Sums of squares for a spin-½ chain with XYY, YYX, XZ and ZX terms

Each site n ∈ ℤ has a spin ½, with Pauli matrices Xₙ, Yₙ, Zₙ, and

H = Σₙ [−XₙYₙ₊₁Yₙ₊₂ − YₙYₙ₊₁Xₙ₊₂ + XₙZₙ₊₁ + ZₙXₙ₊₁].

Bound the ground-state energy per site, e, by writing H as a constant plus squares.

Bounds are rounded outwards (lower ones down, upper ones up), but values after ≈ are rounded to the nearest. Gaps come from the printed numbers.

Term by term, e ≥ −4. Anticommuting terms do better, with a term shared among its translates where that helps: (−0.5X₁Y₂Y₃ + X₁Z₂ − 0.5X₂Y₃Y₄)² = 1.5 and (−0.5Y₁Y₂X₃ − 0.5Y₂Y₃X₄ + Z₃X₄)² = 1.5, so e ≥ −√1.5 − √1.5 ≥ −2.450.

A square A†A has a nonnegative mean, and a Pauli string's lies in [−1, 1]. Write ≃ for equality once summed over translates.
A = 7 + 4X₁Z₂ + 2X₂Z₃ − 2X₁Y₂Y₃ − 4X₂Y₃Y₄ has A†A = 89 + 56X₁Z₂ + 28X₂Z₃ − 28X₁Y₂Y₃ − 8X₁Z₂X₃ − 56X₂Y₃Y₄ ≃ 89 + 84X₁Z₂ − 84X₁Y₂Y₃ − 8X₁Z₂X₃.
B = 7 + 4Z₂X₃ + 2Z₃X₄ − 4Y₁Y₂X₃ − 2Y₃Y₄X₅ has B†B = 89 + 56Z₂X₃ + 28Z₃X₄ − 56Y₁Y₂X₃ − 8X₃Z₄X₅ − 28Y₃Y₄X₅ ≃ 89 + 84Z₁X₂ − 8X₁Z₂X₃ − 84Y₁Y₂X₃.
The summand of H is then ≃ (1/84) A†A + (1/84) B†B − 89/42 + (4/21) X₁Z₂X₃, so e ≥ −89/42 − 4/21 = −97/42 ≈ −2.3095.

A better choice:
C = Y₁ − iX₂ − 2iX₁X₂ − 4Y₂X₃ + 2iY₂Y₃X₄ has C†C = 26 + 4X₁ − 4Z₁X₂ + 8Z₂X₃ + 16Z₃X₄ + 16X₁Z₂X₃ − 8Y₁Y₂X₃ ≃ 26 + 4X₁ + 20Z₁X₂ + 16X₁Z₂X₃ − 8Y₁Y₂X₃.
D = 9 + 3X₂Z₃ + 5X₃Z₄ − 3X₁Y₂Y₃ − 5X₃Y₄Y₅ has D†D = 149 + 54X₂Z₃ + 90X₃Z₄ − 54X₁Y₂Y₃ − 18X₁Z₂X₃ − 90X₃Y₄Y₅ ≃ 149 + 144X₁Z₂ − 144X₁Y₂Y₃ − 18X₁Z₂X₃.
E = 2 − 6iY₁ − 3X₂ + 10iY₂X₃ + 5Z₃X₄ + 4Y₂Y₃X₄ has E†E = 190 − 12X₂ + 60Z₂X₃ + 100Z₃X₄ − 120Y₁Y₂X₃ − 30X₂Z₃X₄ − 84Y₂Y₃X₄ ≃ 190 − 12X₁ + 160Z₁X₂ − 30X₁Z₂X₃ − 204Y₁Y₂X₃.
The summand of H is then ≃ 0.0157 C†C + 0.0069 D†D + 0.00429 E†E − 2.2514 − 0.01132 X₁ + 0.0064 X₁Z₂ − 0.0004 Z₁X₂ − 0.0064 X₁Y₂Y₃ + 0.0017 X₁Z₂X₃ + 0.00076 Y₁Y₂X₃, so e ≥ −2.27838, after subtracting the sizes of the leftover strings.

Matrix-product states of bond dimension χ give e ≤ −2.004 (χ = 2), −2.030 (χ = 4) and −2.031 (χ = 8 to 32). From its unrounded means, the best has ⟨C†C⟩ = 2.1, ⟨D†D⟩ = 15 and ⟨E†E⟩ = 22.5. With their weights these contribute 0.033 + 0.104 + 0.097 = 0.234 to its excess of about 0.247 over −2.27838, and the leftover strings the rest. The best product state found has −1.076, which puts the correlation energy at about 0.955. Gaps to −2.031 below are fractions of that.

A semidefinite program finds the best squares built from all strings, of limited length, in a window of sites, with leftover terms of H bounded by their size:

most factors | most sites spanned | window | strings | e ≥ | gap | time
1 | 1 | 4 | 13 | −4 | 206% | 0.02 s
1 | 1 | 12 | 37 | −4 | 206% | 0.03 s
2 | 2 | 4 | 40 | −2.197 | 17% | 0.03 s
2 | 2 | 10 | 112 | −2.148 | 12% | 0.4 s
2 | 3 | 6 | 100 | −2.071 | 4.2% | 0.3 s
3 | 3 | 4 | 112 | −2.106 | 7.9% | 0.2 s
3 | 3 | 6 | 208 | −2.051 | 2.1% | 3 s
2 | 3 | 10 | 184 | −2.057 | 2.7% | 3 s

So −2.051 ≤ e ≤ −2.031. The lower bound comes from the row (3, 3, 6), by a separate certificate that is not printed. The row (2, 3, 6) falls from −2.071 to −2.090 when the squares may not use Yₙ anywhere, −2.085 without Xₙ, −2.084 without YₙXₙ₊₁, −2.084 without XₙYₙ₊₁, −2.084 without XₙXₙ₊₂, −2.077 without YₙZₙ₊₁, −2.077 without ZₙYₙ₊₁ and −2.076 without XₙZₙ₊₁. Other strings, which it uses no more than these, were not tested.

uncertified mean | best row's optimum | trial state
XₙYₙ₊₁Yₙ₊₂ | 0.475 | 0.447
YₙYₙ₊₁Xₙ₊₂ | 0.475 | 0.447
XₙZₙ₊₁ | −0.551 | −0.569
ZₙXₙ₊₁ | −0.551 | −0.569
Xₙ | 0.447 | 0.480
XₙZₙ₊₁Xₙ₊₂ | −0.673 | −0.681